Casimir inequalities for the spin-½ Heisenberg J₂–J₃ chain

Each site n ∈ ℤ has a spin Sₙ of length ½ (ħ = 1), and

H = Σₙ [2 Sₙ·Sₙ₊₂ + 3 Sₙ·Sₙ₊₃].

Bound the ground-state energy per site, e, in exact rationals by adding angular momenta.

Bounds and percentage ranges are rounded outwards (lower ends down, upper ends up), but a fraction's decimal after ≈ is rounded to the nearest. The gap and percentages come from the printed bounds.

Averaged over n, let x = ⟨Sₙ·Sₙ₊₂⟩ and y = ⟨Sₙ·Sₙ₊₃⟩, so that e = 2x + 3y. A block here is two groups of spins, with one coupling inside each and one between them. The pairs in a group of total length A add up to [A(A + 1) − Σs(s + 1)]/2, and groups of lengths A ≥ B have a scalar product in [−B(A + 1), AB]. A block's lowest level is a linear inequality on the means, and a linear program combines these.

Single bonds give x ≥ −3/4 and y ≥ −3/4, so e ≥ −3/2 − 9/4 = −15/4 = −3.75.

Blocks of three spins:
- S₄·(S₁ + S₂) ≥ −½×(1 + 1), so x + y ≥ −1 (the last optimum had −3/2).
- S₄·(S₁ + S₇) ≥ −½×(1 + 1), so y ≥ −1/2 (was −3/4).
Then e = 2(x + y) + y ≥ −2 − 1/2 = −5/2 = −2.5. An optimal point is x = −1/2, y = −1/2.

Blocks of four spins:
- S₄·(S₁ + S₂ + S₆) ≥ −½×(3/2 + 1), so 2x + y ≥ −5/4 (was −3/2).
- S₄·(S₁ + S₂ + S₇) ≥ −½×(3/2 + 1), so x + 2y ≥ −5/4 (was −3/2).
Then e = (1/3)(2x + y) + (4/3)(x + 2y) ≥ −5/12 − 5/3 = −25/12 ≈ −2.0833. An optimal point is x = −5/12, y = −5/12.

Blocks of five spins:
- S₄·(S₁ + S₂ + S₆ + S₇) ≥ −½×(2 + 1), so x + y ≥ −3/4 (was −5/6).
Then e = (x + y) + (x + 2y) ≥ −3/4 − 5/4 = −2. An optimal point is x = −1/4, y = −1/2. Such blocks of six gain nothing in x and y alone.

Bring in the uncoupled p = ⟨Sₙ·Sₙ₊₁⟩, q = ⟨Sₙ·Sₙ₊₄⟩, r = ⟨Sₙ·Sₙ₊₅⟩ and t = ⟨Sₙ·Sₙ₊₆⟩, which must cancel in the end:
- With S₂ + S₅ + S₇ of length ½ or 3/2, −3 S₁·(S₂ + S₅ + S₇) + S₂·S₅ + S₂·S₇ + S₅·S₇ is at least −3/4 − 3/4 = −3/2 or −9/4 + 3/4 = −3/2, so x + y − 3p − 3q + r − 3t ≥ −3/2.
- With S₁ + S₂ + S₆ + S₇ of length 0, 1 or 2, 4 S₄·(S₁ + S₂ + S₆ + S₇) + S₁·S₂ + S₁·S₆ + S₁·S₇ + S₂·S₆ + S₂·S₇ + S₆·S₇ is at least 0 − 3/2 = −3/2, −4 − 1/2 = −9/2 or −6 + 3/2 = −9/2, so 8x + 8y + 2p + q + 2r + t ≥ −9/2.
- With S₁ + S₃ of length 0 or 1, −2 S₂·(S₁ + S₃) + S₁·S₃ is at least 0 − 3/4 = −3/4 or −1 + 1/4 = −3/4, so x − 4p ≥ −3/4.
- (S₁ + S₄ + S₇)² ≥ 3/4 (spin ½ or more) puts its three pairs' sum at or above (3/4 − 3×3/4)/2, so 2y + t ≥ −3/4.
- With S₁ + S₂ of length 0 or 1, −2 S₇·(S₁ + S₂) + S₁·S₂ is at least 0 − 3/4 = −3/4 or −1 + 1/4 = −3/4, so p − 2r − 2t ≥ −3/4.
Then e = (16/213)(x + y − 3p − 3q + r − 3t) + (16/71)(8x + 8y + 2p + q + 2r + t) + (26/213)(x − 4p) + (5/71)y + (112/213)(2y + t) + (56/213)(p − 2r − 2t) ≥ −8/71 − 72/71 − 13/142 − 5/142 − 28/71 − 14/71 = −131/71 ≈ −1.8451. An optimal point is x = −49/284, y = −1/2, p = 41/284, q = −15/284, r = 14/71, t = 1/4.

All two-group blocks of up to six among seven consecutive spins, with 6 unknowns, stay at −131/71. The uncoupled p, q, r and t were picked with hindsight, by trying subsets of the means in this program's certificate.

From above, take products of blocks in which two groups at full length are coupled to their least total spin. The projection theorem gives the moments, and a bond between blocks has their product. Periods of 1, 2, 3, 4 and 6 sites were searched.
- Single spins, repeated every six sites: point S₁, S₂, S₃ up and S₄, S₅, S₆ down. Then x = (2×1/4 − 4×1/4)/6 = −1/12 and y = −1/4, so e ≤ −11/12 ≈ −0.9167.
- Pairs, repeated every two sites: couple S₁ with S₄ to a singlet, so that ⟨S₁·S₄⟩ = −3/4. Then x = 0 and y = (−3/4 + 0)/2 = −3/8, so e ≤ −9/8 = −1.125.
- Up to four spins, repeated every four sites: couple S₁ + S₆ (spin 1) with S₃ + S₄ (spin 1) to a singlet, so that, for example, ⟨S₁·S₃⟩ = −1/2. Then x = (−2×1/2 + 2×0)/4 = −1/4 and y = (−2×1/2 + 2×0)/4 = −1/4, so e ≤ −5/4 = −1.25.

Numerically, weighted clusters of 13 spins certify e ≥ −1.652 (2 s), and a matrix-product state of bond dimension 32 certifies e ≤ −1.559 (0.8 s). The gap between the rational bounds −131/71 and −5/4 is 0.595, about 38% of |e| ≈ 1.559. By the numerical bounds, the rational lower bound's own error is 32 to 49% of that gap.

The matrix-product state has x = −0.2058, y = −0.3827, p = 0.0922, q = −0.0283, r = 0.1429 and t = 0.1465 (uncertified). Its excess over −131/71, which includes its own error, is the sum of each inequality's slack times its multiplier:

inequality | slack | multiplier | product
x + y − 3p − 3q + r − 3t ≥ −3/2 | 0.4232 | 16/213 | 0.0318
8x + 8y + 2p + q + 2r + t ≥ −9/2 | 0.3804 | 16/71 | 0.0857
x − 4p ≥ −3/4 | 0.1754 | 26/213 | 0.0214
y ≥ −1/2 | 0.1173 | 5/71 | 0.0083
2y + t ≥ −3/4 | 0.1311 | 112/213 | 0.0689
p − 2r − 2t ≥ −3/4 | 0.2634 | 56/213 | 0.0693

These products, from the rounded means, add up to 0.2854.

With coupling J on the y bonds, e = 2x + Jy. Keep to coupled pairs. Other blocks then matter too:
- S₃·(S₁ + S₅) ≥ −½×(1 + 1), so x ≥ −1/2.

J | optimal x, y | e ≥
0 to 2 | −1/2, −1/4 | −1 − (1/4)J
2 to 8 | −1/4, −1/2 | −1/2 − (1/2)J